Which occupied and virtual blocks of T1 and T2 matter: one Ge–Ge σ bond and two Ge–H σ bonds of digermane with its Ge1–Ge2 bond stretched to 2.65 Å

Digermane (Ge₂H₆, SMILES [GeH3][GeH3], with its heavy atoms numbered from the left), with its Ge1–Ge2 bond stretched from 2.36 to 2.65 Å. Bond lengths in Å: Ge1–H3, Ge1–H4 1.50. We keep 6 electrons in 6 localized RHF/def2-SVP orbitals, and freeze the other 64. Filled in the mean field: 1 = σ(Ge1–H3), 2 = σ(Ge1–H4), 3 = σ(Ge1–Ge2). Empty: 4 = σ*(Ge1–Ge2), 5 = σ*(Ge1–H3), 6 = σ*(Ge1–H4).

H = Σ h_pq E_pq + ½ Σ (pq|rs)(E_pq E_rs − δ_qr E_ps), where E_pq = a_p†a_q + b_p†b_q, and a and b annihilate up and down electrons. Our bounds are for this finite model, defined by these rounded integrals, with h_pq = h_qp, (pq|rs) = (qp|rs) = (rs|pq) and all others zero. Repulsion integrals under 10 were replaced by their mean field. All energies are in millihartree.
h11 = −2154, h22 = −2154, h33 = −1907, h44 = −1428, h55 = −1530, h66 = −1530, h12 = −71, h13 = −76, h14 = −36, h15 = −61, h16 = −65, h23 = −76, h24 = −36, h25 = −65, h26 = −61, h34 = −229, h35 = −66, h36 = −66, h45 = −21, h46 = −21, h56 = −42
(11|11) = 571, (11|22) = 268, (11|33) = 247, (11|44) = 248, (11|55) = 481, (11|66) = 291, (22|22) = 571, (22|33) = 247, (22|44) = 248, (22|55) = 291, (22|66) = 481, (33|33) = 440, (33|44) = 355, (33|55) = 266, (33|66) = 266, (44|44) = 323, (44|55) = 258, (44|66) = 258, (55|55) = 451, (55|66) = 303, (66|66) = 451
(14|14) = 13, (15|15) = 113, (16|16) = 16, (24|24) = 13, (25|25) = 16, (26|26) = 113, (34|34) = 76, (35|35) = 15, (36|36) = 15, (45|45) = 15, (46|46) = 15, (56|56) = 18
(11|13) = 11, (11|14) = −13, (11|15) = −90, (11|25) = 33, (11|26) = 40, (11|34) = 57, (11|35) = 33, (11|45) = 21, (11|46) = −17, (11|56) = 22, (22|15) = 40, (22|16) = 33, (22|23) = 11, (22|24) = −13, (22|26) = −90, (22|34) = 57, (22|36) = 33, (22|45) = −17, (22|46) = 21, (22|56) = 22, (33|14) = 24, (33|15) = 36, (33|24) = 24, (33|26) = 36, (33|56) = −15, (44|14) = 14, (44|15) = 30, (44|24) = 14, (44|26) = 30, (55|15) = −70, (55|25) = 20, (55|26) = 37, (55|34) = 59, (55|35) = 20, (55|45) = 12, (55|56) = 13, (66|15) = 37, (66|16) = 20, (66|26) = −70, (66|34) = 59, (66|36) = 20, (66|46) = 12, (66|56) = 13
(14|15) = 12, (15|34) = 11, (16|56) = 13, (24|26) = 12, (25|56) = 13, (26|34) = 11, (35|45) = 13, (36|46) = 13

We want the energy E of the lowest singlet to within 0.4, using only some blocks of the three-index conditions. A block takes each factor from one class of the mean field's orbitals: occupied (o), {1,2,3}; virtual (v), {4,5,6}. The variational 2-RDM (two-electron reduced density matrix) lower bound, or bootstrap, is a semidefinite program. Its unknowns are the one- and two-body moments (expectation values), and it minimizes ⟨H⟩ under conditions that the true state meets. The moments that it finds, the minimizer, need not be those of any state. They can be taken real, and averaged over spin rotations. We start with the sum rules ⟨N⟩ = 6, ⟨E_pq N⟩ = 6⟨E_pq⟩ and ⟨S²⟩ = 0, and with ⟨O†O⟩ ≥ 0 for every O that removes two electrons (the P condition), adds two (Q) or moves one (G). At each step we try further conditions, shortlist them, and from that list keep the cheapest that meets the target, or else the cheapest that gains at least two thirds as much as the best. A new block can be a matrix of its own, or share one with other blocks, which adds the entries between them. If it joins the last matrix that we kept, we count only the rise in cost.

For orbital 1, say, α1 = a1†a1, β1 = b1†b1, α1′ = 1 − α1, n1 = E11, m1 = 2 − n1, and d1 projects on double occupation. A configuration lists the number of electrons in each orbital. The upper bound comes from a truncated configuration-interaction (CI) trial state, here multireference CISD (up to two electrons moved from 222000 or 220200), at −7830.184. Its main configurations, with their weights rounded down, are 222000 97.2%, 220200 0.89%, 022020 0.81%, 202002 0.81%, 022110 0.03%, 202101 0.03%. We build several such states with the help of full CI, which is affordable here, and pick one with a small error. Full CI also guides the search, by showing how much is left to gain. Numbers are computed in floating point unless they are called proved. Proved bounds are rounded outwards. Unproved energies and gains can be off by 1 in their last digit, as we round them so that they add up. Working uses the printed numbers, an expectation value given without working uses the unrounded moments, and a 0 may be a small number rounded.

Step 1. P, Q and G give −7832.549, which leaves a gap of 2.365. We show a few of the moments, rounded, in units of 10⁻⁴. We mostly pick ones that differ a lot from the trial state's, or that a test below depends on.
moment | meaning | trial state | minimizer
d5 | σ*(Ge1–H3) doubly occupied | 85 | 100
m1m3 | holes in σ(Ge1–H3) times holes in σ(Ge1–Ge2) | 7 | 125
m1n5 | holes in σ(Ge1–H3) times electrons in σ*(Ge1–H3) | 343 | 398
m1n6 | holes in σ(Ge1–H3) times electrons in σ*(Ge1–H4) | 4 | 147
n5n6 | electrons in σ*(Ge1–H3) times electrons in σ*(Ge1–H4) | 0 | 145
E21² | a pair from σ(Ge1–H3) to σ(Ge1–H4) | 32 | 75
E51² | a pair from σ(Ge1–H3) to σ*(Ge1–H3) | −1801 | −1909
Against the trial state, the minimizer changes the terms of H that move no electrons by +4.15. Among the others, it saves most on moving a pair from σ(Ge1–H3) to σ*(Ge1–H3) (−1.22), then a pair from σ(Ge1–H4) to σ*(Ge1–H4) (−1.22), then a pair from σ(Ge1–Ge2) to σ*(Ge1–Ge2) (−0.64).
With K = n4 + n5 + n6 electrons excited, ⟨K(K − 1)⟩/⟨K⟩ would be 1 for double excitations alone. It is 1.02 in the trial state and 2.19 in the minimizer, whose excitations come in larger bunches.

To find the numbered tests, we scan thousands of simple three-index inequalities at the minimizer, and pick a few that it breaks, favouring short ones with a large estimated gain.

Erdahl's T1 condition is ⟨O†O + OO†⟩ ≥ 0 for any sum O of products of three annihilators. The three-body terms cancel.
(1) This tests the amplitude for moving a pair from σ(Ge1–H3) to σ(Ge1–Ge2) with the T1 operators u = a1b1a5, v = a2b2a5 and w = a3b3a5, writing (u,v) for ⟨u†v + vu†⟩.
(u,u) = ⟨α1β1α5 + α1′β1′α5′⟩ = ⟨α5 + α1′β1′ − α1′α5 − β1′α5⟩ = 102 + 103 − 100 − 100 = 5
(v,v) = ⟨α2β2α5 + α2′β2′α5′⟩ = ⟨α5 + α2′β2′ − α2′α5 − β2′α5⟩ = 102 + 103 − 37 − 37 = 131
(w,w) = ⟨α3β3α5 + α3′β3′α5′⟩ = ⟨α5 + α3′β3′ − α3′α5 − β3′α5⟩ = 102 + 106 − 32 − 31 = 145
(u,v) = ⟨a2†b2†b1a1⟩ = 38
(u,w) = ⟨a3†b3†b1a1⟩ = 39
(v,w) = ⟨a3†b3†b2a2⟩ = 39
For O = 6u − v − w, (O,O) = 36(5) + 131 + 145 − 12(38) − 12(39) + 2(39) = −390, which is impossible. The trial state gives 158.

T2 is like T1, but for products of a creator followed by two annihilators.
(2) This tests the amplitude for moving two electrons from σ(Ge1–H3) and σ*(Ge1–Ge2) to σ(Ge1–Ge2) and σ*(Ge1–H3) with the T2 operators u = b5†a4a5, v = b3†a1a5 and w = b1†a3a5.
(u,u) = ⟨α4α5β5′ + α4′α5′β5⟩ = ⟨β5 + α4α5 − α4β5 − α5β5⟩ = 102 + 30 − 32 − 100 = 0
(v,v) = ⟨α1β3′α5 + α1′β3α5′⟩ = ⟨α1′ − α1′β3′ − α1′α5 + β3′α5⟩ = 105 − 32 − 100 + 31 = 4
(w,w) = ⟨β1′α3α5 + β1α3′α5′⟩ = ⟨α3′ − β1′α3′ + β1′α5 − α3′α5⟩ = 109 − 32 + 100 − 32 = 145
(u,v) = ⟨−a1†b5†b3a4⟩ = 0
(u,w) = ⟨−a3†b5†b1a4⟩ = −28
(v,w) = ⟨−a3†b3†b1a1⟩ = −39
For O = 3u + 2v + w, (O,O) = 9(0) + 4(4) + 145 + 12(0) + 6(−28) + 4(−39) = −163, which is impossible. The trial state gives 64.

A condition's cost is its number of Lagrange multipliers: one for an equation or inequality, and r(r + 1)/2 for each spin block with r rows, which makes 2034 for P, Q and G. Its least eigenvalue is that of its matrix at the current minimizer, in the moments' units, with a row for each distinct product of operators. Its gain is the rise in the bound when we add it and solve again.
condition | cost | least eigenvalue | gain
T1 on ooo | 37 | 9776 | 0.000
T1 on oov | 423 | −27 | 1.214
T1 on ovv | 423 | −25 | 1.095
T1 on vvv | 37 | 9753 | 0.000
T2 on o†oo | 423 | −0.96 | 0.001
T2 on o†ov | 1863 | −29 | 1.072
T2 on o†vv | 423 | 9742 | 0.000
T2 on v†oo | 423 | 9756 | 0.000
T2 on v†ov | 1863 | −30 | 1.176
T2 on v†vv | 423 | −23 | 0.392
We keep T1 on oov, and the gap falls to 1.151.

Step 2. The unit is now 10⁻⁵.
moment | meaning | trial state | minimizer
m1m2 | holes in σ(Ge1–H3) times holes in σ(Ge1–H4) | 13 | 774
m1n6 | holes in σ(Ge1–H3) times electrons in σ*(Ge1–H4) | 39 | 825
n5n6 | electrons in σ*(Ge1–H3) times electrons in σ*(Ge1–H4) | 1 | 765
E51² | a pair from σ(Ge1–H3) to σ*(Ge1–H3) | −18014 | −18574
E42E21 | electrons from σ(Ge1–H4) to σ*(Ge1–Ge2) and from σ(Ge1–H3) to σ(Ge1–H4) | 0 | −413
⟨K(K − 1)⟩/⟨K⟩ is 1.65, against 1.02 in the trial state.

(3) This tests the amplitude for moving an electron from σ(Ge1–H4) to σ*(Ge1–H3) with the T1 operators u = b1a2a6, v = b1a5a6 and w = a2a6b6.
(u,u) = ⟨β1α2α6 + β1′α2′α6′⟩ = ⟨α6 + β1′α2′ − β1′α6 − α2′α6⟩ = 965 + 195 − 204 − 939 = 17
(v,v) = ⟨β1α5α6 + β1′α5′α6′⟩ = ⟨β1′ − β1′α5 − β1′α6 + α5α6⟩ = 1015 − 927 − 204 + 192 = 76
(w,w) = ⟨α2α6β6 + α2′α6′β6′⟩ = ⟨α2′ − α2′α6 − α2′β6 + α6β6⟩ = 1015 − 939 − 927 + 916 = 65
(u,v) = ⟨−a5†a2β1′ + a5†a2α6⟩ = −52 + 4 = −48
(u,w) = ⟨−b6†b1α2′ + b6†b1α6⟩ = −52 + 11 = −41
(v,w) = ⟨a2†b6†b1a5⟩ = −1
For O = 3u + v + w, (O,O) = 9(17) + 76 + 65 + 6(−48) + 6(−41) + 2(−1) = −242, which is impossible. The trial state gives 252.

(4) This tests the amplitude for moving an electron from σ(Ge1–H3) to σ*(Ge1–Ge2) with the T2 operators u = b1†a1a4, v = b2†a1a2 and w = b5†a1a5.
(u,u) = ⟨α1β1′α4 + α1′β1α4′⟩ = ⟨α1′ − α1′β1′ − α1′α4 + β1′α4⟩ = 1015 − 967 − 233 + 203 = 18
(v,v) = ⟨α1α2β2′ + α1′α2′β2⟩ = ⟨β2′ + α1′α2′ − α1′β2′ − α2′β2′⟩ = 1015 + 192 − 195 − 967 = 45
(w,w) = ⟨α1α5β5′ + α1′α5′β5⟩ = ⟨α5 − α1′α5 + α1′β5 − α5β5⟩ = 965 − 939 + 927 − 916 = 37
(u,v) = ⟨−a4†b2†b1a2⟩ = 34
(u,w) = ⟨−a4†b5†b1a5⟩ = 30
(v,w) = ⟨−a2†b5†b2a5⟩ = −5
For O = 2u − v − w, (O,O) = 4(18) + 45 + 37 − 4(34) − 4(30) + 2(−5) = −112, which is impossible. The trial state gives 132.

From here on we list a block on its own only if its least eigenvalue is negative, and among the six lowest for single blocks. We try only a few shared matrices: up to five that add a block to the last matrix that we kept and, from step 3, up to two that pair new blocks of the other type, T1 or T2. Where there are more to choose from, we compare their least eigenvalues, and favour low ones. We solve with 12 conditions, and list 7.
condition | cost | least eigenvalue | gain
T1 on ovv | 423 | −24 | 0.040
T2 on o†ov | 1863 | −26 | 0.023
T2 on v†ov | 1863 | −83 | 0.099
T2 on v†vv | 423 | −95 | 0.025
T1 on oov and ooo in one matrix | 262 | −21 | 0.060
T1 on oov and ovv in one matrix | 1233 | −163 | 0.459
T1 on oov and vvv in one matrix | 262 | −56 | 0.243
The last addition has cut the gain of T1 on ovv from 1.095 to 0.040. We keep T1 on oov and ovv in one matrix, and the gap falls to 0.692.

Step 3.
moment | meaning | trial state | minimizer
d5 | σ*(Ge1–H3) doubly occupied | 853 | 902
m1m2 | holes in σ(Ge1–H3) times holes in σ(Ge1–H4) | 13 | 587
n5n6 | electrons in σ*(Ge1–H3) times electrons in σ*(Ge1–H4) | 1 | 565
E51² | a pair from σ(Ge1–H3) to σ*(Ge1–H3) | −18014 | −18538
E54n6 | an electron from σ*(Ge1–Ge2) to σ*(Ge1–H3), times electrons in σ*(Ge1–H4) | 3 | −133
⟨K(K − 1)⟩/⟨K⟩ is 1.48, against 1.02 in the trial state.

(5) This tests the amplitude for moving an electron from σ*(Ge1–Ge2) to σ*(Ge1–H3) with the T2 operators u = b5†a5a6, v = b4†a4a6 and w = b5†a4a6.
(u,u) = ⟨α5β5′α6 + α5′β5α6′⟩ = ⟨β5 − α5β5 + α5α6 − β5α6⟩ = 941 − 902 + 142 − 141 = 40
(v,v) = ⟨α4β4′α6 + α4′β4α6′⟩ = ⟨β4 − α4β4 + α4α6 − β4α6⟩ = 1091 − 1001 + 122 − 134 = 78
(w,w) = ⟨α4β5′α6 + α4′β5α6′⟩ = ⟨β5 − α4β5 + α4α6 − β5α6⟩ = 941 − 134 + 122 − 141 = 788
(u,v) = ⟨−a4†b5†b4a5⟩ = −13
(u,w) = ⟨−a5†a4β5 + a5†a4α6⟩ = −133 + (−39) = −172
(v,w) = ⟨b5†b4 − b5†b4α4 − b5†b4α6⟩ = 178 − 33 − (−28) = 173
For O = 7u − 3v + 2w, (O,O) = 49(40) + 9(78) + 4(788) − 42(−13) + 28(−172) − 12(173) = −532, which is impossible. The trial state gives 1121.

We solve with 12 conditions, and list 7.
condition | cost | least eigenvalue | gain
T2 on o†ov | 1863 | −7.7 | 0.012
T2 on v†ov | 1863 | −24 | 0.022
T2 on v†vv | 423 | −28 | 0.015
T1 on oov, ovv and ooo in one matrix | 487 | −34 | 0.192
T1 on oov, ovv and vvv in one matrix | 487 | −42 | 0.221
T2 on o†vv and v†ov in one matrix | 3987 | −98 | 0.121
T2 on v†oo and v†vv in one matrix | 1656 | −56 | 0.052
We keep T1 on oov, ovv and vvv in one matrix, and the gap falls to 0.471.

Step 4.
moment | meaning | trial state | minimizer
m1m2 | holes in σ(Ge1–H3) times holes in σ(Ge1–H4) | 13 | 301
m1n6 | holes in σ(Ge1–H3) times electrons in σ*(Ge1–H4) | 39 | 346
n5n6 | electrons in σ*(Ge1–H3) times electrons in σ*(Ge1–H4) | 1 | 314
E51² | a pair from σ(Ge1–H3) to σ*(Ge1–H3) | −18014 | −18480
E62² | a pair from σ(Ge1–H4) to σ*(Ge1–H4) | −18014 | −18480
Against the trial state, the minimizer changes the terms of H that move no electrons by +1.35. Among the others, it saves most on moving a pair from σ(Ge1–H3) to σ*(Ge1–H3) (−0.53), then a pair from σ(Ge1–H4) to σ*(Ge1–H4) (−0.53).
⟨K(K − 1)⟩/⟨K⟩ is 1.24, against 1.02 in the trial state.

We solve with 10 conditions, and list 6.
condition | cost | least eigenvalue | gain
T2 on o†ov | 1863 | −3.0 | 0.002
T2 on v†ov | 1863 | −5.6 | 0.003
T2 on v†vv | 423 | −3.2 | 0.000
T1 on oov, ovv, vvv and ooo in one matrix | 552 | −9.9 | 0.051
T2 on o†ov and v†vv in one matrix | 3987 | −15 | 0.013
T2 on o†vv and v†ov in one matrix | 3987 | −15 | 0.014
We keep T1 on oov, ovv, vvv and ooo in one matrix, and the gap falls to 0.420.

Step 5. The unit is now 10⁻⁶.
moment | meaning | trial state | minimizer
d5 | σ*(Ge1–H3) doubly occupied | 8534 | 8912
m1m2 | holes in σ(Ge1–H3) times holes in σ(Ge1–H4) | 127 | 2262
n5n6 | electrons in σ*(Ge1–H3) times electrons in σ*(Ge1–H4) | 5 | 2249
E51² | a pair from σ(Ge1–H3) to σ*(Ge1–H3) | −180143 | −184531
E51E34 | electrons from σ(Ge1–H3) to σ*(Ge1–H3) and from σ*(Ge1–Ge2) to σ(Ge1–Ge2) | 4992 | 5502
⟨K(K − 1)⟩/⟨K⟩ is 1.20, against 1.02 in the trial state.

(6) This tests the amplitude for moving two electrons from σ(Ge1–H3) and σ*(Ge1–Ge2) to σ(Ge1–Ge2) and σ*(Ge1–H3) with the T2 operators u = b5†a4a5, v = b5†a3a5 and w = b1†a3a5.
(u,u) = ⟨α4α5β5′ + α4′α5′β5⟩ = ⟨β5 + α4α5 − α4β5 − α5β5⟩ = 156
(v,v) = ⟨α3α5β5′ + α3′α5′β5⟩ = ⟨α5 − α3′α5 + α3′β5 − α5β5⟩ = 290
(w,w) = ⟨β1′α3α5 + β1α3′α5′⟩ = ⟨α3′ − β1′α3′ + β1′α5 − α3′α5⟩ = 17450
(u,v) = ⟨a4†a3α5 − a4†a3β5⟩ = 33
(u,w) = ⟨−a3†b5†b1a4⟩ = −1651
(v,w) = ⟨b5†b1α3′ − b5†b1α5⟩ = 369
For O = 10u − 2v + w, (O,O) = 100(156) + 4(290) + 17450 − 40(33) + 20(−1651) − 4(369) = −1606, which is impossible. The trial state gives 1613.

We solve with 8 conditions, and list 5.
condition | cost | least eigenvalue | gain
T2 on o†ov | 1863 | −1.1 | 0.000
T2 on v†ov | 1863 | −46 | 0.002
T2 on v†vv | 423 | −101 | 0.002
T2 on o†ov and v†vv in one matrix | 3987 | −200 | 0.017
T2 on v†oo and v†vv in one matrix | 1656 | −178 | 0.006
We keep T2 on o†ov and v†vv in one matrix, and the gap falls to 0.403.

Step 6. The unit is now 10⁻⁵.
moment | meaning | trial state | minimizer
m1m2 | holes in σ(Ge1–H3) times holes in σ(Ge1–H4) | 13 | 182
m1n6 | holes in σ(Ge1–H3) times electrons in σ*(Ge1–H4) | 39 | 216
n5n6 | electrons in σ*(Ge1–H3) times electrons in σ*(Ge1–H4) | 1 | 171
E51² | a pair from σ(Ge1–H3) to σ*(Ge1–H3) | −18014 | −18431
E62² | a pair from σ(Ge1–H4) to σ*(Ge1–H4) | −18014 | −18431

We solve with 8 conditions, and list 4.
condition | cost | least eigenvalue | gain
T2 on o†ov, v†vv and o†oo in one matrix | 2934 | −3.2 | 0.010
T2 on o†ov, v†vv and o†vv in one matrix | 2934 | −5.1 | 0.011
T2 on o†ov, v†vv and v†oo in one matrix | 2934 | −17 | 0.028
T2 on o†ov, v†vv and v†ov in one matrix | 7209 | −5.6 | 0.023
We keep T2 on o†ov, v†vv and v†oo in one matrix, and the gap falls to 0.375.

T2′ extends T2 by letting each of its two squares add its own single annihilators, on any of the same orbitals, to O.
These six additions cost 9616, and meet the target. Leaving out each matrix in turn would lose 0.304 and 0.045. For comparison, P, Q and G would leave 0.420 with all of T1 at a cost of 2695, or 0.243 with all of T2′ at a cost of 30201.

For the conditions that we kept, the Lagrange multipliers write H as a constant plus terms with nonnegative expectation values (a sum-of-squares certificate, too long to print). Rounding them and the trial state, checking in exact arithmetic and rounding the result outwards proves −7830.559 ≤ E ≤ −7830.183.
Evaluating the certificate in the trial state shows where the remaining gap is, rounded so as to add up: 0.027 in P, 0.023 in Q, 0.218 in G, 0.065 in T1 on oov, ovv, vvv and ooo in one matrix and 0.042 in T2 on o†ov, v†vv and v†oo in one matrix. Full CI gives −7830.416, so 0.232 of the gap is the trial state's own error.